A Delsarte–Yudin test of an eigenspace embedding of the Sylvester graph as a ground state of −ln r on S⁸

N = 36 classical particles lie on the unit sphere in ℝ⁹, and r is the chord between two. The energy E sums −ln r over all 630 pairs, and E₀ is its minimum. The candidate is the vertices of the Sylvester graph, which is distance-regular with intersection array {5, 4, 2; 1, 1, 4}, projected on the eigenspace −3 of its adjacency matrix and normalized.

Bounds are rounded outwards (lower ones down, upper ones up). Unlike other decimals, differences from a bound (also as percentages) use its printed value.

A vertex has 5, 20, 10 others at graph distances 1, 2, 3. The eigenvalue equation for the inner products t_i at distance i reads 5t₁ = −3, 1 + 4t₂ = −3t₁, t₁ + 2t₂ + 2t₃ = −3t₂, so they are −3/5, 1/5, −1/5. Their squares sum to 4 over all vertices, which confirms the dimension 36/4 = 9.

With t = x·y = 1 − r²/2, a pair has f(t) = −½ ln(2 − 2t). The zonal polynomials of S⁸ are P₁ = t, P₂ = (9t² − 1)/8, P₃ = (11t³ − 3t)/8, P₄ = (143t⁴ − 66t² + 3)/80, P₅ = (39t⁵ − 26t³ + 3t)/16, … Decimals are calculated from unrounded values, and then rounded.
t | partners n | f | P₂ | P₃ | P₄ | P₅
−3/5 | 5 | −0.5815754 | 7/25 | −9/125 | −87/3125 | 153/3125
−1/5 | 10 | −0.4377344 | −2/25 | 8/125 | 23/3125 | −79/3125
1/5 | 20 | −0.2350018 | −2/25 | −8/125 | 23/3125 | 79/3125
So E/N = ½ Σ n f = −5.992629. The candidate's structure factors S_k = 1 + Σ n P_k are S₁ = 0, S₂ = 0, S₃ = 0, S₄ = 676/625, S₅ = 936/625, so it's a 3-design. Any configuration's S_k are sums of squares, and for h = Σ c_k P_k,
2E/N = 36c₀ − h(1) + Σ n (f − h) + Σ_(k≥1) c_k S_k.
A bound needs h ≤ f and c₁, c₂, … ≥ 0.

Interpolating f at its own −3/5, −3/5, −1/5, −1/5, 1/5, 1/5 gives Newton coefficients −0.5815754, 0.3125, 0.1177565, 0.06225928, 0.05147528, 0.04750722, and h = −0.3151342 + 0.5515871 P₁ + 0.2714957 P₂ + 0.1475602 P₃ + 0.06600581 P₄ + 0.01949014 P₅. It proves E₀/N ≥ −6.04292, and misses the candidate by (c₄S₄ + c₅S₅)/2 ≈ 0.0503.

In an ideal 3-design, the 35 partners would have Σt = −1, Σt² = 3, Σt³ = −1. Gauss quadrature puts them at the roots of 13t² + 4t − 1, that is at −0.471, 0.1633, with weights 10.59, 24.41. Let h touch f nearby. The divided differences of f at −1/2, −1/2, 1/6, 1/6 are
order 0: −0.5493061, −0.5493061, −0.2554128, −0.2554128
order 1: 0.3333333, 0.44084, 0.6
order 2: 0.16126, 0.23874
order 3: 0.11622
Newton's products expand as
t + 1/2 = 1/2 + P₁
(t + 1/2)² = 13/36 + P₁ + (8/9) P₂
(t + 1/2)²(t − 1/6) = 11/216 + (47/132) P₁ + (20/27) P₂ + (8/11) P₃
So h = −0.3184881 + 0.5359747 P₁ + 0.2294311 P₂ + 0.08452364 P₃. The slack f − h = (t + 1/2)²(t − 1/6)² f⁽⁴⁾(ξ)/24 is nonnegative, like every derivative of f. Hence E₀/N ≥ (36c₀ − h(1))/2 ≈ (36 × (−0.3184881) − 0.531441)/2, and
−5.99851 ≤ E₀/N ≤ −5.99262.

These bounds differ by 0.00589, which is 1.2% of the 0.508 saved over random positions. Of the slack, 14.6% comes from t = −3/5, 76.0% from t = −1/5 and 9.4% from t = 1/5. The candidate is not a ground state: numerical descent reaches a verified E/N ≤ −5.99472, which is below the candidate's E/N by 0.00209, or 35% of the gap. So −5.99851 ≤ E₀/N ≤ −5.99472.

Lower degrees give −6.32 (degree 1, contacts at −0.029) and −6.079 (degree 2, contacts at −1, 0.059).